Raising a lower bound a few operators at a time: 9 electrons in 8 orbitals of HS···H···AlH₂ with H1 1.33 Å from S and 2.84 Å from Al, with one electron removed

The reacting complex HS···H···AlH₂, with H1 1.33 Å from S and 2.84 Å from Al, in a straight line. We keep 9 electrons in 8 atom-centred combinations of ROHF/6-31G* orbitals of the doublet, and freeze the other 24. They are 1 = sp(S→H3), 2 = s(H3), 3 = sp(S), 4 = s(H1), 5 = sp(S→H1), 6 = p(S), 7 = sp(Al), 8 = p(Al).

Let a_p and b_p remove an up and a down electron from orbital p, and E_pq = a_p†a_q + b_p†b_q. Then H = Σ h_pq E_pq + ½ Σ (pq|rs) (E_pq E_rs − δ_qr E_ps) is defined by these rounded integrals, with h_pq = h_qp and (pq|rs) = (qp|rs) = (rs|pq). Any others are set to zero. That can drop small repulsion integrals, apart from their mean field, which we add to h. With that and the rounding, this H is only a model of the active space. Energies are in millihartree.
h11 = −3649, h22 = −2912, h33 = −3626, h44 = −3028, h55 = −3653, h66 = −3332, h77 = −1569, h88 = −1232, h12 = −367, h13 = −214, h14 = −65, h15 = −165, h17 = 3, h23 = −79, h24 = 21, h25 = −71, h27 = −8, h34 = −66, h35 = −229, h37 = −14, h45 = −380, h47 = −64, h57 = 42, h68 = −6
(11|11) = 602, (11|22) = 430, (11|33) = 460, (11|44) = 331, (11|55) = 496, (11|66) = 454, (11|77) = 148, (11|88) = 120, (22|22) = 794, (22|33) = 289, (22|44) = 256, (22|55) = 328, (22|66) = 316, (22|77) = 138, (22|88) = 115, (33|33) = 574, (33|44) = 291, (33|55) = 459, (33|66) = 449, (33|77) = 138, (33|88) = 113, (44|44) = 813, (44|55) = 433, (44|66) = 318, (44|77) = 247, (44|88) = 174, (55|55) = 599, (55|66) = 454, (55|77) = 165, (55|88) = 130, (66|66) = 461, (66|77) = 148, (66|88) = 121, (77|77) = 378, (77|88) = 292, (88|88) = 312
(12|12) = 16, (13|13) = 56, (14|14) = 3, (15|15) = 52, (16|16) = 42, (23|23) = 9, (25|25) = 3, (26|26) = 3, (34|34) = 8, (35|35) = 56, (36|36) = 78, (45|45) = 16, (46|46) = 3, (47|47) = 4, (56|56) = 42, (78|78) = 34
(11|12) = 27, (11|13) = 58, (11|15) = 31, (11|17) = 3, (11|23) = −3, (11|24) = −6, (11|25) = 2, (11|34) = 6, (11|35) = 3, (11|37) = 4, (11|47) = −2, (11|57) = −3, (22|12) = 32, (22|13) = 48, (22|14) = 2, (22|15) = 30, (22|17) = 2, (22|23) = −43, (22|24) = −6, (22|25) = −3, (22|35) = −9, (22|57) = −2, (33|12) = −15, (33|13) = −8, (33|14) = 5, (33|15) = −29, (33|23) = 20, (33|24) = −4, (33|25) = 6, (33|34) = 20, (33|35) = −9, (33|37) = 5, (33|45) = −14, (33|57) = −2, (33|68) = −2, (44|13) = −9, (44|14) = −4, (44|15) = 30, (44|24) = −7, (44|25) = 2, (44|34) = −44, (44|35) = 49, (44|45) = 31, (44|47) = −14, (44|57) = −6, (44|68) = 2, (55|12) = −2, (55|13) = 4, (55|14) = 2, (55|15) = 31, (55|23) = 6, (55|24) = −6, (55|34) = −3, (55|35) = 58, (55|37) = 3, (55|45) = 27, (55|47) = −7, (55|57) = −4, (66|12) = 2, (66|13) = 22, (66|15) = 13, (66|23) = 4, (66|24) = −4, (66|34) = 3, (66|35) = 22, (66|37) = 4, (66|45) = 2, (66|47) = −2, (66|57) = −2, (77|13) = −4, (77|14) = −3, (77|15) = 6, (77|25) = 2, (77|27) = −2, (77|34) = −12, (77|35) = 13, (77|37) = −3, (77|45) = 3, (77|47) = 2, (77|57) = 2, (88|13) = −2, (88|14) = −2, (88|15) = 4, (88|34) = −7, (88|35) = 8, (88|45) = 3, (88|47) = −3, (88|57) = 2
(12|13) = 14, (12|15) = 9, (12|23) = −4, (12|35) = −6, (13|14) = 2, (13|15) = 7, (13|23) = −14, (13|25) = −5, (13|34) = 6, (13|35) = −29, (13|45) = −6, (14|15) = −2, (14|35) = −5, (15|23) = −7, (15|25) = −2, (15|34) = −7, (15|35) = 7, (15|45) = 9, (16|26) = 2, (16|36) = 27, (16|56) = 14, (23|35) = 6, (25|35) = 2, (26|36) = 2, (34|35) = −14, (34|45) = −4, (35|45) = 14, (36|46) = 2, (36|56) = 27, (36|78) = 2, (45|47) = −2, (46|56) = 2, (56|78) = 2

Here we take one electron away, and keep the same orbitals and geometry.

E₀ is the lowest energy of this finite-basis H for 8 electrons with total spin 0. ⟨H⟩ is linear in the moments γ_pq = ⟨E_pq⟩ and Γ(pq|rs) = ⟨E_pq E_rs⟩ − δ_qr γ_ps, the spin-free one- and two-electron reduced density matrices (RDMs). As H is real, we can take the state to be real, with γ_pq = γ_qp and Γ(pq|rs) = Γ(rs|pq) = Γ(qp|sr). Minimizing ⟨H⟩ over all values of the moments that meet a chosen set of necessary conditions is a semidefinite program, and gives a lower bound (the variational 2-RDM method, or bootstrap).

Our operators are the excitations E_pq, the triplet excitations M_pq = √6 b_p†a_q, the singlet pairs S_pq = b_q a_p + b_p a_q, the triplet pairs T_pq = √6 a_q a_p, the hole pairs S† and T†, and c_p = √2 a_p and c†. The square roots only clear fractions. Averaging a state over all directions of its spin leaves γ and Γ unchanged, so we always do so, for trial states too. Then γ and Γ determine the averages of our operators' products. Normal ordering gives
⟨E_pq†E_rs⟩ = δ_pr γ_qs + Γ(qp|rs)
⟨M_pq†M_rs⟩ = 3δ_pr γ_qs − Γ(qp|rs) − 2Γ(qs|rp)
⟨S_pq†S_rs⟩ = Γ(pr|qs) + Γ(ps|qr)

The N-representability conditions that we impose are:
- Sum rules, two for the number of electrons and one for the total spin: Σ γ_pp = 8, Σ_r Γ(pq|rr) = 7γ_pq and Σ_r Γ(pr|rq) = −2γ_pq.
- Box bounds: 0 ≤ γ_pp ≤ 2, 0 ≤ Γ(pp|qq) ≤ 4, and any other γ is within ±1 and Γ within ±2.
- ⟨A†A⟩ ≥ 0 for each single operator A above.
- The square O†O has ⟨O†O⟩ ≥ 0 for every real combination O of the operators in a chosen basis, so that their moment matrix ⟨A†B⟩ is positive semidefinite. It has a block for each type of operator, and the constant 1 counts as type E. Complete blocks give the P (S, T), Q (S†, T†) and G (E, M) conditions.

This H is small enough to diagonalize, so we do that first. To make a trial state, we take the main kets of the exact lowest state, and optimize and round their amplitudes. This trial state, which we don't normalize, gives an upper bound. In its kets, pq creates the singlet pair a_p†b_q† + a_q†b_p†, and pp creates a_p†b_p†.
ψ = 100|12 33 45 66⟩ + 89|11 33 45 66⟩ + 84|12 33 44 66⟩ + 80|11 33 44 66⟩ + 78|12 33 55 66⟩ + 73|22 33 45 66⟩ + 67|11 33 55 66⟩ + 60|22 33 55 66⟩ + 59|22 33 44 66⟩ + 16|11 33 47 66⟩ + 16|11 33 57 66⟩ + 16|12 33 57 66⟩ + 15|12 33 47 66⟩ + 11|22 33 57 66⟩ + 10|22 33 47 66⟩ − 9|11 37 55 66⟩ − 9|12 34 55 66⟩ − 9|12 37 55 66⟩ − 8|11 34 55 66⟩ − 8|11 37 45 66⟩ − 7|12 37 45 66⟩ − 6|11 44 55 66⟩ − 6|12 44 55 66⟩ − 6|14 33 55 66⟩ − 6|22 34 55 66⟩ − 6|22 37 55 66⟩ − 6|24 33 55 66⟩ − 5|11 22 45 66⟩ − 5|11 24 33 66⟩ − 5|11 25 33 66⟩ − 5|11 37 44 66⟩ − 5|12 37 44 66⟩ − 5|22 37 45 66⟩ − 4|11 22 44 66⟩ − 4|11 22 55 66⟩ + 4|11 24 55 66⟩ + 4|11 33 45 68⟩ + 4|11 33 55 68⟩ + 4|12 33 45 68⟩ + 4|12 33 55 68⟩ − 4|22 44 55 66⟩ − 3|11 23 44 66⟩ − 3|11 23 45 66⟩ − 3|11 25 44 66⟩ + 3|11 33 44 68⟩ + 3|12 33 44 68⟩ + 3|15 24 33 66⟩ + 3|15 33 44 66⟩ + 3|22 33 55 68⟩ − 3|22 37 44 66⟩ + 3|25 33 44 66⟩ − 2|11 22 33 45⟩ − 2|11 23 55 66⟩ − 2|11 33 44 55⟩ + 2|11 35 44 66⟩ − 2|12 33 44 55⟩ + 2|12 35 44 66⟩ − 2|13 22 44 66⟩ − 2|13 22 45 66⟩ − 2|13 22 55 66⟩ − 2|14 22 55 66⟩ + 2|15 22 33 66⟩ + 2|15 22 44 66⟩ + 2|22 33 44 68⟩ + 2|22 33 45 68⟩ − |12 47 55 66⟩
Its energy is U ≈ −17553.973, and its correlation energy, counted from the determinant of its most occupied natural orbitals, is 33. The orbitals hold 1.09, 0.91, 1.98, 1.01, 0.96, 2.00, 0.04 and 0.00 electrons, each rounded separately. By the gap we mean U minus the lower bound, and by a gain or loss a rise or fall of the lower bound. We also solve with complete blocks beforehand, and use that bound and E₀ to judge our progress and decide when to stop.

We start from 64 operators, and add 38 by a quick search that, after each solve, takes the candidate with the highest estimated gain per operator. That gives this basis:
Complete blocks: S†, T†
Block E: 1, E11, E12, E17, E21, E22, E32, E34, E35, E41, E42, E44, E45, E47, E51, E52, E54, E55, E57, E68, E77, E88
Block S: S11, S12, S13, S22, S23, S45, S55, S77, S88
Block T: T15, T24, T25, T45, T47, T57, T68
The bound is then −17592.5.

At each step we look for single operators or small groups that would rule out the current minimizer, and shortlist them, mainly by cheap estimates that use ψ. We try each candidate by solving again, and keep the one that raises the bound most per operator. Those that we show or work through are picked afterwards: the winner, and a sample that favours large gains and violations. Choices are made before rounding, and ties or very near ties are broken arbitrarily. Gains, losses and computed bounds follow from the rounded gaps, so a very small gain or loss shows as zero. Moments, matrix entries, weights and other diagnostics are each rounded from unrounded values, so they can disagree in the last digits, or show as zero when small. Numbers are computed in floating point unless they are called proved. Proved bounds are rounded outwards, and the windows between them come from the printed numbers, as do percentages. By the minimizer we mean the optimal moments, taken near their analytic centre if they aren't unique.

The dual solution is a certificate: it writes ⟨H⟩ as the bound plus nonnegative terms, such as weighted squares. A term's slack is its value in ψ, so the slacks add up to the gap and show where the bound, or ψ, falls short. In a tight certificate, an operator's square can therefore have a large weight only if the operator nearly annihilates ψ. A certificate's split into squares isn't unique, so squares that we quote in different places can come from different splits. If a square averages to −v at the minimizer, forcing it up to zero should raise the bound by about kv²/2, where k is its stiffness. A new operator often gains more than that, since it allows other squares too. One extra solve gives the stiffness of every square: 1/k = gᵀ(∇²Φ)⁻¹g, where g is the gradient of that average with respect to the independent moments, and Φ = −μ Σ log det is the interior-point solver's barrier, summed over the blocks and scalar inequalities, at the central path's point with μ = gap/200.

Step 1. The gap is 38.5. We try 32 candidates, and show 9.
Slack in each block or other part of the certificate, leaving out any that rounds to zero: single operators 0.8, E 9.9, S 1.7, S† 21.1, T 1.4, T† 3.6.
Terms with most slack, taking at most one from each block: the square of S33† + 0.39 S55† + 0.38 S66† + 0.31 S11† + … with weight 69 has 9; the square of E44 + 0.37 E54 − 0.35 E45 − 1.08 + … with weight 230 has 3.7.
(a) The minimizer has Γ(15|86) = −0.20 (0.00 in ψ; coefficient 0 in ⟨H⟩), γ15 = 0.03, γ55 = 0.97, γ68 = 0.17, γ88 = 0.02, Γ(15|51) = −0.60 and Γ(68|86) = 0.02. For O = E68 + 0.5 E15 − 0.2,
⟨O†O⟩ = [γ88 + Γ(68|86)] + 0.25[γ55 + Γ(15|51)] + 0.04 + Γ(15|86) − 0.4γ68 − 0.2γ15 = 0.040 + 0.093 + 0.040 − 0.200 − 0.068 − 0.006 = −0.101, against 0.12 in ψ.
Adding E15 would give the enlarged matrix the lowest eigenvalue −0.12, whose eigenvector's square has stiffness 8.3, which suggests a gain of 0.1. It gains 1.6.
(b) The minimizer has Γ(35|57) = 0.22 (0.08 in ψ; coefficient 0 in ⟨H⟩) and Γ(57|75) = −0.08 (0.01 in ψ; coefficient 0 in ⟨H⟩). For A = E68, B = E57, C = E47 and D = E53,
⟨A†A⟩ = γ88 + Γ(68|86) = 0.034
⟨A†B⟩ = Γ(57|86) = 0.037, ⟨B†B⟩ = γ77 + Γ(57|75) = 0.079
⟨A†C⟩ = Γ(47|86) = 0.030, ⟨B†C⟩ = Γ(47|75) = −0.030, ⟨C†C⟩ = γ77 + Γ(47|74) = 0.197
⟨A†D⟩ = Γ(35|68) = −0.074, ⟨B†D⟩ = γ37 + Γ(35|57) = 0.028, ⟨C†D⟩ = Γ(35|47) = 0.220, ⟨D†D⟩ = γ33 + Γ(35|53) = 1.04
So O = A − 0.6B − 0.4C + 0.2D has ⟨O†O⟩ = −0.019, against 0.052 in ψ.
Adding E53 would give eigenvalue −0.070 and stiffness 260, so we expect 0.6. It gains 4.4.
Gains from other candidates: M11 and M12 → 2.0; M11 and M22 → 1.7; S33 → 1.0; S47 → 0.2; S57 → 0.1; S66 → 0.8; T12 → 1.0.
We keep E53, which moves an electron from sp(S) to sp(S→H1).

Step 2. The gap is 34.1. We try 32 candidates, and show 9.
The off-diagonal moments that lower the minimizer's energy most, relative to ψ, are γ35 = 0.092 (0.073 in ψ; coefficient −458 in ⟨H⟩, counting every term with this moment), γ47 = 0.22 (0.17 in ψ; coefficient −128 in ⟨H⟩) and Γ(15|44) = −0.02 (0.04 in ψ; coefficient 60 in ⟨H⟩).
The minimizer has Γ(47|68) = −0.172 (0.00 in ψ; coefficient 0 in ⟨H⟩), γ68 = 0.169 (0.08 in ψ; coefficient −12 in ⟨H⟩), γ44 = 1.01, γ47 = 0.22, γ88 = 0.016, Γ(47|74) = 0.04 and Γ(68|86) = 0.015. For O = E68 + 0.2 E74 − 0.2,
⟨O†O⟩ = [γ88 + Γ(68|86)] + 0.04[γ44 + Γ(47|74)] + 0.04 + 0.4Γ(47|68) − 0.4γ68 − 0.08γ47 = 0.031 + 0.042 + 0.040 − 0.069 − 0.068 − 0.018 = −0.042, against 0.043 in ψ.
Adding E74 would give eigenvalue −0.11 and stiffness 9.3, so we expect 0.1. It gains 0.7.
Other candidates:
add | lowest eigenvector of the enlarged matrix | eigenvalue −v | eigenvector's square in ψ | k | kv²/2 | gain
E13 | 0.6 E32 − 0.3 E22 − 0.3 E34 − 0.2 E13 + … | −0.031 | 0.032 | 830 | 0.4 | 2.6
E66 | 0.5 E44 − 0.4 E34 − 0.2 E66 + 0.3 + … | −0.0047 | 0.012 | 3000 | <0.1 | 0.2
M11, M22 | 0.7 M11 + 0.7 M22 | −0.076 | 0.0069 | 270 | 0.8 | 1.8
M47, M68 | 0.8 M68 + 0.7 M47 | −0.48 | 0.030 | 4.5 | 0.5 | 0.7
S27 | 0.7 S27 − 0.5 S77 + 0.4 S88 + 0.3 S55 + … | −0.34 | 0.012 | 0.91 | 0.1 | 0.2
S33 | 0.6 S12 − 0.5 S55 − 0.4 S22 − 0.1 S33 + … | −0.036 | 0.033 | 480 | 0.3 | 1.0
S47 | 0.7 S88 + 0.7 S47 − 0.08 S22 − 0.07 S45 + … | −0.86 | 0.003 | 0.72 | 0.3 | 0.2
S57 | 0.7 S88 − 0.7 S57 − 0.07 S22 + 0.04 S45 + … | −1.0 | 0.01 | 0.58 | 0.3 | 0.1
We keep E13, which moves an electron from sp(S) to sp(S→H3).

Step 3. The gap is 31.5. We try 31 candidates, and show 10.
The minimizer has Γ(13|32) = −0.952 (−0.962 in ψ; coefficient −28 in ⟨H⟩) and Γ(13|23) = 0.08 (0.03 in ψ; coefficient −28 in ⟨H⟩). For A = E32, B = E31, C = E13 and D = E53,
⟨A†A⟩ = γ22 + Γ(23|32) = 0.0196
⟨A†B⟩ = γ12 + Γ(13|32) = 0.0146, ⟨B†B⟩ = γ11 + Γ(13|31) = 0.028
⟨A†C⟩ = Γ(13|23) = 0.081, ⟨B†C⟩ = Γ(13|13) = −0.059, ⟨C†C⟩ = γ33 + Γ(13|31) = 0.90
⟨A†D⟩ = Γ(23|53) = −0.053, ⟨B†D⟩ = Γ(13|53) = 0.038, ⟨C†D⟩ = Γ(13|35) = −0.03, ⟨D†D⟩ = γ33 + Γ(35|53) = 1.04
So O = A − 0.7B − 0.1C + 0.07D has ⟨O†O⟩ = −0.0082, against 0.0069 in ψ.
Adding E31 would give eigenvalue −0.023 and stiffness 520, so we expect 0.1. It gains 0.6.
Other candidates:
add | eigenvector | −v | in ψ | k | kv²/2 | gain
E15 | 0.5 E88 − 0.3 E47 − 0.3 E15 − 0.3 E44 + … | −0.038 | 0.049 | 79 | 0.1 | 1.6
E23 | 0.5 E13 + 0.4 E23 + 0.4 E88 − 0.4 E32 + … | −0.020 | 0.015 | 730 | 0.1 | 0.5
M11, M22 | 0.7 M11 + 0.7 M22 | −0.067 | 0.0069 | 320 | 0.7 | 1.5
S34 | 0.5 S88 − 0.5 S55 + 0.4 S45 + 0.2 S34 + … | −0.044 | 0.029 | 140 | 0.1 | 0.4
S44 | 0.6 S45 − 0.6 S44 + 0.4 S22 − 0.3 S12 + … | −0.11 | 0.008 | 27 | 0.2 | 1.5
S47 | 0.7 S88 + 0.7 S47 − 0.07 S45 + 0.05 S77 + … | −0.89 | 0.003 | 0.67 | 0.3 | 0.2
S57 | 0.7 S88 − 0.7 S57 + 0.04 S45 + 0.03 S55 + … | −1.0 | 0.01 | 0.54 | 0.3 | 0.2
S68 | 0.7 S68 − 0.4 S55 + 0.4 S12 + 0.3 S45 + … | −0.10 | 0.016 | 2.7 | <0.1 | 0.1
T12 | 0.7 T12 + 0.5 T24 − 0.3 T25 − 0.2 T15 + … | −0.10 | 0.026 | 56 | 0.3 | 1.0
We keep E15, which moves an electron from sp(S→H1) to sp(S→H3).

Step 4. The gap is 29.91. We try 31 candidates, and show 11.
The minimizer has Γ(27|88) = −0.10 (0.00 in ψ; coefficient 0 in ⟨H⟩) and Γ(14|72) = −0.18 (−0.09 in ψ; coefficient 0 in ⟨H⟩). For A = E88, B = E41, C = E52 and D = E72,
⟨A†A⟩ = γ88 + Γ(88|88) = 0.012
⟨A†B⟩ = Γ(14|88) = −0.027, ⟨B†B⟩ = γ11 + Γ(14|41) = 0.536
⟨A†C⟩ = Γ(25|88) = 0.030, ⟨B†C⟩ = Γ(14|52) = −0.496, ⟨C†C⟩ = γ22 + Γ(25|52) = 0.55
⟨A†D⟩ = Γ(27|88) = −0.103, ⟨B†D⟩ = Γ(14|72) = −0.176, ⟨C†D⟩ = Γ(25|72) = −0.139, ⟨D†D⟩ = γ22 + Γ(27|72) = 0.81
So O = A + 0.9B + 0.8C + 0.5D has ⟨O†O⟩ = −0.087, against 0.17 in ψ.
Adding E72 would give eigenvalue −0.058 and stiffness 32, so we expect 0.05. It gains 0.28.
Other candidates:
add | eigenvector | −v | in ψ | k | kv²/2 | gain
E14 | 0.6 E15 − 0.6 E14 + 0.3 E47 − 0.2 E88 + … | −0.15 | 0.016 | 37 | 0.42 | 2.42
E25 | 0.5 E15 + 0.4 E25 − 0.4 E88 − 0.3 E77 + … | −0.064 | 0.031 | 240 | 0.49 | 1.07
E27 | 0.7 E27 + 0.5 E88 − 0.3 E77 + 0.1 E17 + … | −0.13 | 0.013 | 18 | 0.15 | 0.39
E37 | 0.8 E37 − 0.5 E88 + 0.2 E11 + 0.2 E55 + … | −0.17 | 0.017 | 28 | 0.40 | 1.37
M11, M22 | 0.7 M11 + 0.7 M22 | −0.069 | 0.0069 | 360 | 0.86 | 1.75
S17 | 0.7 S88 − 0.7 S17 − 0.07 S45 − 0.07 S22 + … | −0.51 | 0.008 | 0.28 | 0.04 | 0.05
S44 | 0.7 S45 − 0.6 S44 − 0.3 S55 − 0.3 S77 + … | −0.090 | 0.011 | 77 | 0.31 | 1.54
S47 | 0.7 S88 + 0.7 S47 − 0.06 S45 + 0.05 S77 + … | −0.84 | 0.003 | 0.64 | 0.23 | 0.20
S57 | 0.7 S88 − 0.7 S57 + 0.05 S45 + 0.03 S77 + … | −0.92 | 0.007 | 0.53 | 0.22 | 0.17
S68 | 0.7 S68 − 0.4 S55 + 0.3 S45 + 0.3 S12 + … | −0.10 | 0.015 | 2.8 | 0.01 | 0.03
We keep E14, which moves an electron from s(H1) to sp(S→H3). The operator E14 − E15 takes an electron from the antibonding combination of s(H1) and sp(S→H1), φ4 − φ5 (where φ_p is orbital p), which holds only 0.03 electrons. So its square averages to only 0.032 in ψ, against 0.47 for E14 alone. The new certificate has E14 in the square of E15 − 0.86 E14 + 0.27 E35 − 1.14 + …, with weight 14, and its cross terms with E14 supply −6.5 of the coefficient −10 of Γ(14|53) in ⟨H⟩.

Step 5. The gap is 27.49. We try 31 candidates, and show 8.
add | eigenvector | −v | in ψ | k | kv²/2 | gain
E25 | 0.5 E68 − 0.4 E25 − 0.4 E15 − 0.3 E44 + … | −0.022 | 0.016 | 160 | 0.04 | 0.45
E31 | 0.6 E31 − 0.4 E32 + 0.3 E42 + 0.3 E34 + … | −0.023 | 0.010 | 550 | 0.15 | 0.69
M11, M22 | 0.7 M11 + 0.7 M22 | −0.065 | 0.0069 | 400 | 0.85 | 1.56
M78, M84, M85 | 0.7 M78 + 0.5 M85 − 0.5 M84 | −2.1 | 0.05 | 0.12 | 0.26 | 0.07
S44 | 0.7 S45 − 0.6 S44 − 0.4 S55 + 0.1 S22 + … | −0.076 | 0.013 | 340 | 1.0 | 1.68
S47 | 0.7 S88 + 0.7 S47 − 0.06 S45 + 0.05 S22 + … | −0.92 | 0.003 | 0.61 | 0.26 | 0.19
S57 | 0.7 S88 − 0.7 S57 + 0.06 S22 + 0.05 S45 + … | −1.0 | 0.01 | 0.49 | 0.25 | 0.12
T58, T67 | 0.8 T58 + 0.6 T67 | −0.22 | 0.026 | 23 | 0.56 | 0.63
We keep S44, which takes a singlet pair from s(H1). The operator S44 − S45 takes an electron from the antibonding combination of s(H1) and sp(S→H1), φ4 − φ5, which holds only 0.03 electrons. So its square averages to only 0.036 in ψ, against 0.84 for S44 alone. The new certificate has S44 in the square of S45 − 0.95 S44 − 0.32 S55 − 0.015 S77 + …, with weight 18, and its cross terms with S44 supply 1.0 of the coefficient 4 of Γ(47|47) in ⟨H⟩.

Step 6. The gap is 25.81. We try 31 candidates, and show 9.
Slack by part: single operators 1.0, E 6.5, S 0.9, S† 13.8, T 1.2, T† 2.4.
Terms with most slack: the square of S33† + 0.69 S66† + 0.55 S55† + 0.52 S35† + … with weight 40 has 6; the square of E44 + 0.46 E54 − 0.36 E45 − 0.92 + … with weight 161 has 2.5.
add | eigenvector | −v | in ψ | k | kv²/2 | gain
E31 | 0.7 E31 − 0.4 E32 + 0.3 E42 + 0.2 E88 + … | −0.027 | 0.010 | 470 | 0.17 | 0.85
E37 | 0.7 E37 − 0.6 E88 + 0.2 E11 + 0.2 E55 + … | −0.17 | 0.012 | 31 | 0.45 | 1.24
E43 | 0.6 E22 + 0.3 E53 + 0.3 E43 − 0.3 E55 + … | −0.010 | 0.0078 | 1200 | 0.06 | 0.31
E71 | 0.5 E51 + 0.4 E57 + 0.3 E42 + 0.2 E71 + … | −0.022 | 0.019 | 190 | 0.05 | 0.19
M47, M68 | 0.8 M68 + 0.6 M47 | −0.53 | 0.029 | 6.0 | 0.84 | 0.89
M58, M67 | 0.7 M58 − 0.7 M67 | −0.44 | 0.002 | 6.9 | 0.67 | 0.45
S47 | 0.7 S88 + 0.7 S47 + 0.06 S77 − 0.05 S44 + … | −0.90 | 0.003 | 0.65 | 0.26 | 0.29
S57 | 0.7 S88 − 0.7 S57 + 0.05 S45 + 0.04 S44 + … | −1.0 | 0.01 | 0.50 | 0.25 | 0.21
S66 | 0.5 S12 + 0.5 S45 − 0.4 S22 − 0.1 S66 + … | −0.079 | 0.082 | 160 | 0.50 | 1.74
We keep S66, which takes a singlet pair from p(S).

Step 7. The gap is 24.07. We try 32 candidates, and show 7.
Off the diagonal, the energy is lowered most by γ35 = 0.086 (0.073 in ψ; coefficient −458 in ⟨H⟩), γ47 = 0.209 (0.174 in ψ; coefficient −128 in ⟨H⟩), Γ(16|56) = −0.10 (0.00 in ψ; coefficient 28 in ⟨H⟩) and Γ(35|35) = −0.08 (−0.03 in ψ; coefficient 56 in ⟨H⟩).
add | eigenvector | −v | in ψ | k | kv²/2 | gain
E24 | 0.6 E24 − 0.4 E68 + 0.3 E17 + 0.3 E14 + … | −0.053 | 0.016 | 64 | 0.09 | 0.53
E37 | 0.7 E37 − 0.6 E88 + 0.2 E55 + 0.2 E11 + … | −0.19 | 0.014 | 33 | 0.60 | 1.42
E72 | 0.5 E41 + 0.5 E88 + 0.4 E52 + 0.3 E72 + … | −0.10 | 0.077 | 36 | 0.18 | 0.48
M58, M67 | 0.7 M58 − 0.7 M67 | −0.39 | 0.002 | 7.3 | 0.56 | 0.39
S33 | 0.5 S45 + 0.5 S12 − 0.4 S44 − 0.09 S33 + … | −0.032 | 0.028 | 1600 | 0.82 | 1.46
S47 | 0.7 S88 + 0.7 S47 − 0.05 S44 + 0.04 S77 + … | −0.86 | 0.003 | 0.67 | 0.25 | 0.23
S57 | 0.7 S88 − 0.7 S57 + 0.05 S45 + 0.03 S44 + … | −1.0 | 0.01 | 0.50 | 0.25 | 0.19
We keep S33, which takes a singlet pair from sp(S).

Step 8. The gap is 22.61. We try 32 candidates, and show 7.
add | eigenvector | −v | in ψ | k | kv²/2 | gain
E24 | 0.6 E24 + 0.4 E17 − 0.4 E68 + 0.3 E14 + … | −0.055 | 0.015 | 59 | 0.09 | 0.58
E37 | 0.7 E37 − 0.5 E88 + 0.2 E55 + 0.1 E11 + … | −0.18 | 0.014 | 38 | 0.62 | 1.42
E72 | 0.5 E41 + 0.5 E88 + 0.4 E52 + 0.3 E72 + … | −0.10 | 0.074 | 37 | 0.19 | 0.43
S17 | 0.7 S88 − 0.7 S17 − 0.2 S77 + 0.1 S12 + … | −0.23 | 0.009 | 0.25 | 0.01 | 0.12
S47 | 0.7 S88 + 0.7 S47 − 0.06 S44 + 0.04 S77 + … | −0.89 | 0.003 | 0.66 | 0.26 | 0.24
S57 | 0.7 S88 − 0.7 S57 + 0.05 S45 + 0.03 S44 + … | −1.1 | 0.01 | 0.49 | 0.30 | 0.20
T38, T67, T78 | 0.7 T78 − 0.5 T38 + 0.4 T67 | −0.31 | 0.016 | 14 | 0.67 | 1.03
We keep E37, which moves an electron from sp(Al) to sp(S). Since E37 puts an electron into the nearly full sp(S), it nearly annihilates ψ, and its square averages to only 0.025 there. The new certificate has E37 in the square of E37 + 0.77 E47 + 0.71 E57 + 0.68 E55 + …, with weight 10.

Step 9. The gap is 21.19. We try 31 candidates, and show 9.
add | eigenvector | −v | in ψ | k | kv²/2 | gain
E27 | 0.7 E27 − 0.4 E77 + 0.3 E14 + 0.2 E88 + … | −0.19 | 0.016 | 20 | 0.36 | 0.63
E31 | 0.7 E31 − 0.5 E32 + 0.3 E88 + 0.2 E42 + … | −0.026 | 0.0073 | 450 | 0.15 | 0.76
M47, M68 | 0.8 M68 + 0.6 M47 | −0.47 | 0.029 | 6.9 | 0.76 | 0.79
M58, M87 | 0.7 M58 + 0.7 M87 | −1.5 | 0.06 | 0.20 | 0.23 | 0.07
S27 | 0.7 S27 − 0.7 S77 + 0.3 S88 + 0.1 S22 + … | −0.33 | 0.006 | 0.80 | 0.04 | 0.39
S47 | 0.7 S88 + 0.7 S47 − 0.05 S44 − 0.04 S22 + … | −1.0 | <0.01 | 0.59 | 0.30 | 0.22
S48, S67 | 0.8 S48 − 0.6 S67 | −0.20 | 0.010 | 28 | 0.56 | 0.62
S57 | 0.7 S88 − 0.7 S57 + 0.05 S45 − 0.04 S22 + … | −1.1 | 0.01 | 0.44 | 0.27 | 0.16
T12 | 0.7 T12 − 0.4 T57 + 0.4 T47 − 0.3 T15 + … | −0.070 | 0.013 | 31 | 0.08 | 0.57
We keep E31, which moves an electron from sp(S→H3) to sp(S). Since E31 puts an electron into the nearly full sp(S), it nearly annihilates ψ, and its square averages to only 0.015 there. The new certificate has E31 in the square of E32 − 0.78 E31 − 0.5 E34 + 0.49 E35 + …, with weight 47, and its cross terms with E31 supply −35 of the coefficient −58 of Γ(13|35) in ⟨H⟩.

Step 10. The gap is 20.43. We try 32 candidates.
As a check, we then solve for each operator not yet in block E, with these gains: E16 → 0.00; E18 → 0.00; E23 → 0.62; E24 → 0.49; E25 → 0.59; E26 → 0.00; E27 → 0.82; E28 → 0.00; E33 → 0.17; E36 → 0.00; E38 → 0.00; E43 → 0.25; E46 → 0.00; E48 → 0.00; E56 → 0.00; E58 → 0.00; E61 → 0.00; E62 → 0.00; E63 → 0.00; E64 → 0.00; E65 → 0.00; E66 → 0.17; E67 → 0.00; E71 → 0.20; E72 → 0.57; E73 → 0.16; E74 → 0.33; E75 → 0.20; E76 → 0.00; E78 → 0.00; E81 → 0.00; E82 → 0.00; E83 → 0.00; E84 → 0.00; E85 → 0.00; E86 → 0.35; E87 → 0.00.
The best of these is also the best of our candidates. We keep E27, which moves an electron from sp(Al) to s(H3). The operator E27 + 1.1 E17 puts an electron into the bonding combination of s(H3) and sp(S→H3), φ2 + 1.1φ1, which already holds 1.98 electrons. So its square averages to only 0.00087 in ψ, against 0.025 for E27 alone. The new certificate has E27 in the square of E37 + 0.59 E11 + 0.57 E57 + 0.56 E17 + 0.46 E27 + …, with weight 15.

Step 11. The gap is 19.61. We try 31 candidates, and show 10.
(a) The minimizer has Γ(46|78) = 0.13 (0.00 in ψ; coefficient 0 in ⟨H⟩), γ44 = 1.01, γ88 = 0.01, Γ(46|64) = −1.01 and Γ(78|87) = 0. For O = E64 − E78,
⟨O†O⟩ = [γ44 + Γ(46|64)] + [γ88 + Γ(78|87)] − 2Γ(46|78) = 0.00 + 0.01 − 0.26 = −0.25, against 0.005 in ψ.
Adding E64 and E78 would give eigenvalue −0.13 and stiffness 60, so we expect 0.51. They gain 0.37, though neither helps alone.
(b) The minimizer has Γ(12|21) = 0.619 (0.586 in ψ; coefficient 16 in ⟨H⟩), Γ(11|22) = 0.619 (0.598 in ψ), γ11 = 1.084, γ22 = 0.915, Γ(11|11) = 0.491 and Γ(22|22) = 0.308. For O = M11 + M22,
⟨O†O⟩ = [3γ11 − 3Γ(11|11)] + [3γ22 − 3Γ(22|22)] − 2[Γ(11|22) + 2Γ(12|21)] = 1.779 + 1.821 − 3.714 = −0.114, against 0.013 in ψ.
Adding M11 and M22 would give eigenvalue −0.058 and stiffness 420, so we expect 0.71. They gain 1.27.
(c) The minimizer has Γ(58|78) = 0.53 (0.00 in ψ; coefficient 0 in ⟨H⟩), Γ(55|77) = 0.10, Γ(57|75) = −0.06 and Γ(88|88) = 0. For O = S57 − S88,
⟨O†O⟩ = [Γ(55|77) + Γ(57|75)] + 2Γ(88|88) − 4Γ(58|78) = 0.04 + 0.00 − 2.12 = −2.08, against 0.04 in ψ.
Adding S57 would give eigenvalue −1.1 and stiffness 0.43, so we expect 0.26. It gains 0.17.
Gains from other candidates: E23 → 0.55; E24 → 0.38; E43 → 0.26; E74 → 0.17; S47 → 0.31; T12 → 0.52; T67 and T78 → 0.51.
We keep M11 and M22. The sum M11 + M22 is √6 times the spin-lowering operator of sp(S→H3) and s(H3) together, whose spins largely cancel: its square averages to 0.013 in ψ, against 1.8 for M22 alone. The new certificate has M22 in the square of M11 + M22, with weight 34.

Step 12. The gap is 18.34. We try 29 candidates, and show 10.
add | eigenvector | −v | in ψ | k | kv²/2 | gain
E25 | 0.5 E25 + 0.5 E27 + 0.4 E15 + 0.3 E14 + … | −0.085 | 0.018 | 25 | 0.09 | 0.57
M12 | 0.8 M11 − 0.5 M12 + 0.4 M22 | −0.011 | 0.0040 | 4900 | 0.30 | 0.72
M47, M68 | 0.7 M68 + 0.6 M47 + 0.3 M22 + 0.2 M11 | −0.49 | 0.027 | 4.1 | 0.49 | 0.85
M51 | 0.7 M11 + 0.7 M22 + 0.04 M51 | −0.0034 | 0.0050 | 17000 | 0.10 | 0.20
M77 | 0.7 M22 + 0.7 M11 + 0.2 M77 | −0.022 | 0.014 | 370 | 0.09 | 0.65
S27 | 0.7 S88 + 0.7 S27 − 0.09 S77 + … | −0.89 | 0.007 | 0.13 | 0.05 | 0.24
S48, S67 | 0.8 S48 − 0.6 S67 | −0.19 | 0.010 | 34 | 0.61 | 0.59
S57 | 0.7 S88 − 0.7 S57 + 0.04 S45 + 0.03 S44 + … | −1.0 | 0.01 | 0.41 | 0.21 | 0.08
T12 | 0.7 T12 − 0.4 T15 − 0.3 T57 + 0.2 T25 + … | −0.030 | 0.018 | 82 | 0.04 | 0.27
T58, T67 | 0.8 T58 + 0.6 T67 | −0.18 | 0.025 | 29 | 0.47 | 0.45
We keep M12, which moves an electron from s(H3) to sp(S→H3) and flips its spin. The operator M12 − 0.9 M11 takes an electron from the antibonding combination of s(H3) and sp(S→H3), φ2 − 0.9φ1, which holds only 0.03 electrons. So its square averages to only 0.054 in ψ, against 1.0 for M12 alone. The new certificate has M12 in the square of M11 − 0.64 M12 + 0.55 M22, with weight 53, and its cross terms with M12 supply −203 of the coefficient −734 of γ12 in ⟨H⟩.

Step 13. The gap is 17.62. We try 29 candidates, and show 12.
Terms with most slack: the square of S15† + 0.95 S35† + 0.83 S55† + 0.81 S13† + … with weight 21 has 2.5; the square of E44 + 0.45 E54 − 0.42 E45 − 0.59 + … with weight 125 has 2.0; the square of T45 + 0.25 T57 + 0.13 T47 − 0.11 T15 + … with weight 92 has 1.3.
(a) The minimizer has Γ(48|78) = −0.42 (0.00 in ψ; coefficient 0 in ⟨H⟩), Γ(44|77) = 0.08, Γ(47|74) = −0.01 and Γ(88|88) = 0. For O = S47 + S88,
⟨O†O⟩ = [Γ(44|77) + Γ(47|74)] + 2Γ(88|88) + 4Γ(48|78) = 0.07 + 0.00 − 1.68 = −1.61, against 0.03 in ψ.
Adding S47 would give eigenvalue −0.82 and stiffness 0.55, so we expect 0.18. It gains 0.19.
(b) The minimizer has γ66 = 1.95 (2.00 in ψ) and Γ(22|66) = 1.77 (1.83 in ψ). For A = M66, B = M11 and C = M22,
⟨A†A⟩ = 3γ66 − 3Γ(66|66) = 0.01
⟨A†B⟩ = −Γ(11|66) − 2Γ(16|61) = 0.05, ⟨B†B⟩ = 3γ11 − 3Γ(11|11) = 1.81
⟨A†C⟩ = −Γ(22|66) − 2Γ(26|62) = 0.04, ⟨B†C⟩ = −Γ(11|22) − 2Γ(12|21) = −1.80, ⟨C†C⟩ = 3γ22 − 3Γ(22|22) = 1.81
So O = A − 0.7B − 0.7C has ⟨O†O⟩ = −0.11, against 0.017 in ψ.
Adding M66 would give eigenvalue −0.072 and stiffness 48, so we expect 0.12. It gains 0.71.
Gains from other candidates: E25 → 0.59; M68 → 0.08; M77 → 0.50; M78, M84 and M85 → 0.05; S27 → 0.25; S34 → 0.36; S35 → 0.27; S48 and S67 → 0.65; S57 → 0.08; T58 and T67 → 0.49.
We keep M66, which flips the spin in p(S).

Step 14. The gap is 16.91. We try 30 candidates, and show 6.
Slack by part: E 5.6, M 0.3, S 1.2, S† 6.9, T 1.4, T† 1.5.
Off the diagonal, the energy is lowered most by γ35 = 0.093 (0.073 in ψ; coefficient −458 in ⟨H⟩), γ47 = 0.209 (0.174 in ψ; coefficient −128 in ⟨H⟩) and Γ(15|51) = −0.58 (−0.53 in ψ; coefficient 52 in ⟨H⟩).
add | eigenvector | −v | in ψ | k | kv²/2 | gain
E24 | 0.6 E24 − 0.5 E27 + 0.4 E17 + 0.2 E14 + … | −0.091 | 0.017 | 15 | 0.06 | 0.51
E25 | 0.5 E25 + 0.5 E27 + 0.4 E15 + 0.3 E14 + … | −0.079 | 0.018 | 25 | 0.08 | 0.55
M47, M68 | 0.8 M68 + 0.6 M47 + 0.06 M22 + 0.06 M12 + … | −0.43 | 0.030 | 8.5 | 0.79 | 0.84
S27 | 0.7 S88 + 0.7 S27 − 0.08 S77 + 0.03 S23 + … | −0.84 | 0.007 | 0.12 | 0.04 | 0.17
S48, S67 | 0.8 S48 − 0.6 S67 | −0.20 | 0.011 | 39 | 0.78 | 0.68
S57 | 0.7 S88 − 0.7 S57 + 0.04 S45 + 0.03 S44 + … | −1.0 | 0.01 | 0.38 | 0.19 | 0.07
We keep E25, which moves an electron from sp(S→H1) to s(H3). The operator E25 + 1.1 E15 puts an electron into the bonding combination of s(H3) and sp(S→H3), φ2 + 1.1φ1, which already holds 1.98 electrons. So its square averages to only 0.028 in ψ, against 0.53 for E25 alone. The new certificate has E25 in the square of E44 + 0.81 E15 − 0.53 E42 + 0.44 E25 + …, with weight 30.

Step 15. The gap is 16.36. We try 31 candidates, and show 8.
(a) The minimizer has Γ(15|51) = −0.58 (−0.53 in ψ; coefficient 52 in ⟨H⟩) and γ35 = 0.090 (0.073 in ψ; coefficient −458 in ⟨H⟩). For A = E15, B = E25, C = E13 and D = E23,
⟨A†A⟩ = γ55 + Γ(15|51) = 0.3792
⟨A†B⟩ = Γ(15|52) = −0.4545, ⟨B†B⟩ = γ55 + Γ(25|52) = 0.5611
⟨A†C⟩ = γ35 + Γ(13|51) = 0.0542, ⟨B†C⟩ = Γ(13|52) = −0.0367, ⟨C†C⟩ = γ33 + Γ(13|31) = 0.8898
⟨A†D⟩ = Γ(15|32) = −0.0427, ⟨B†D⟩ = γ35 + Γ(23|52) = 0.0494, ⟨C†D⟩ = Γ(13|32) = −0.9593, ⟨D†D⟩ = γ33 + Γ(23|32) = 1.065
So O = A + 0.8B − 0.7C − 0.6D has ⟨O†O⟩ = −0.0063, against 0.044 in ψ.
Adding E23 would give eigenvalue −0.017 and stiffness 1100, so we expect 0.16. It gains 0.49.
(b) The minimizer has Γ(24|42) = −0.53 (−0.47 in ψ; coefficient 0 in ⟨H⟩) and Γ(24|52) = −0.424 (−0.439 in ψ; coefficient 0 in ⟨H⟩). For A = E24, B = E25 and C = E17,
⟨A†A⟩ = γ44 + Γ(24|42) = 0.481
⟨A†B⟩ = γ45 + Γ(24|52) = 0.529, ⟨B†B⟩ = γ55 + Γ(25|52) = 0.561
⟨A†C⟩ = Γ(17|42) = −0.067, ⟨B†C⟩ = Γ(17|52) = −0.094, ⟨C†C⟩ = γ77 + Γ(17|71) = 0.07
So O = A − B − 0.3C has ⟨O†O⟩ = −0.026, against 0.043 in ψ.
Adding E24 would give eigenvalue −0.029 and stiffness 140, so we expect 0.06. It gains 0.54.
Gains from other candidates: M27 → 0.08; M47 and M68 → 0.78; S27 → 0.34; S27, S47 and S57 → 0.88; S57 → 0.18; T58 and T67 → 0.56.
We keep E24, which moves an electron from s(H1) to s(H3). The new certificate has E24 in the square of E24 − 0.66 E51 − 0.62 E44 + 1.83 + …, with weight 17.

Step 16. The gap is 15.82. We try 30 candidates, and show 6.
Gains from some candidates: E23 → 0.53; E72 → 0.46; E75 → 0.42; M34 → 0.32; M47 and M68 → 0.80; S17 → 0.24.
A larger group can help where its members can't. So when progress is slow, we may also add many of a block's operators at once, and repeatedly drop those that the certificate needs least. Of the groups along the way that are small enough for one step (never over 14) and keep over 15% of the gain that the pruning starts with, we take the one that gains most per operator. Blocks that are hardly violated or lack fewer than four operators are left out. A dash means that the operators added gain too little to be worth pruning, or that pruning left no such group.
block | lowest eigenvalue if complete | missing operators | gain from all | group left by pruning | its gain | per operator
E | −1.0 | 34 | 4.91 | E23, E33, E56, E64, E65, E66, E74, E75, E78, E86 | 2.85 | 0.29
M | −2.9 | 60 | 8.70 | M44, M55, M74 | 1.37 | 0.46
S | −1.9 | 24 | 4.59 | S14, S15, S24, S34, S46, S47, S56, S57 | 1.99 | 0.25
T | −0.41 | 21 | 3.48 | T34, T35 | 1.19 | 0.60
We keep T34 and T35.

Step 17. The gap is 14.63. We try 33 candidates, and show 5.
Gains from some candidates: E78, E81 and E82 → 0.01; M47 and M68 → 0.92; M57 and M68 → 0.86; S27 → 0.19; T27 → 0.02.
We again try pruning whole blocks.
block | lowest eigenvalue if complete | missing operators | gain from all | group left by pruning | its gain | per operator
E | −1.1 | 34 | 4.48 | E23, E33, E56, E64, E65, E66, E74, E75, E78, E86 | 2.40 | 0.24
M | −3.2 | 60 | 7.83 | M54, M55 | 1.48 | 0.74
S | −2.0 | 24 | 4.29 | S14, S15, S24, S25, S34, S46, S47, S48, S56, S57, S58 | 2.04 | 0.19
T | −0.41 | 19 | 2.29 | T12, T13, T23, T36, T37, T38, T46, T48, T58, T67, T78 | 1.73 | 0.16
We keep M54 and M55.

In tables, O combines the new operators, and perhaps some already in the basis, so that its square has a negative average at the minimizer.

Step 18, showing only what we keep:
step | gap | add | O | ⟨O†O⟩ | in ψ | gain
18 | 13.15 | M57, M68 | M68 − 0.9 M57 | −0.72 | 0.045 | 1.00

At step 9 we also tried adding many operators at once and pruning them, but got no better small group. With 22 operators added, the bound is −17566.12 and the gap is 12.15. We stop here to keep the program small.

To judge what completing one block would gain, we can add up kv²/2 over the negative eigenvectors that it would have at the last minimizer:
block | lowest eigenvalue | Σ kv²/2 | gain
E | −1.0 | 0.49 | 2.86
M | −2.6 | 1.1 | 5.35
S | −1.8 | 0.53 | 3.16
T | −0.20 | 0.13 | 1.25
Completing every block, which gives all of P, Q and G, would leave a gap of 4.95. Adding the T1 and T2 conditions as well, ⟨O†O + OO†⟩ ≥ 0 for every cubic O, would leave 1.579.

To see which of the first 17 choices still matter, we take each out of the final basis in turn:
operators | gain when added | loss if removed now
E53 | 4.4 | 2.43
E13 | 2.6 | 1.39
E15 | 1.6 | 1.59
E14 | 2.42 | 1.23
S44 | 1.68 | 3.85
S66 | 1.74 | 1.37
S33 | 1.46 | 2.19
E37 | 1.42 | 1.30
E31 | 0.76 | 0.93
E27 | 0.82 | 0.86
M11, M22 | 1.27 | 2.95
M12 | 0.72 | 1.41
M66 | 0.71 | 0.62
E25 | 0.55 | 0.58
E24 | 0.54 | 0.51
T34, T35 | 1.19 | 1.13
M54, M55 | 1.48 | 1.62

The sum-of-squares certificate for the conditions that we chose, rounded to rational numbers and verified in exact arithmetic, proves E₀ ≥ −17566.12. These are some of its main squares:
weight | operator | slack
196 | E44 + 0.59 E54 − 0.42 E45 − 0.9 + … | 1.0
160 | E11 − 0.45 E12 + 0.31 E21 − 1.04 + … | 0.5
79 | S12 − 0.75 S22 − 0.51 S11 + 0.12 S45 + … | 0.5
56 | M11 − 0.7 M12 + 0.5 M22 − 0.13 M66 + … | 0.4
50 | S45† + 0.78 S44† + 0.48 S55† + 0.15 S15† + … | 0.4
48 | S22† + 0.92 S12† + 0.18 S25† + 0.15 S23† + … | 0.1

With the trial state, we have proved −17566.12 ≤ E₀ ≤ −17553.97, a window of 12.15, or 37% of ψ's correlation energy. Our earlier diagonalization gave E₀ ≈ −17555.53, so the lower bound is off by 10.59 and the upper by 1.56.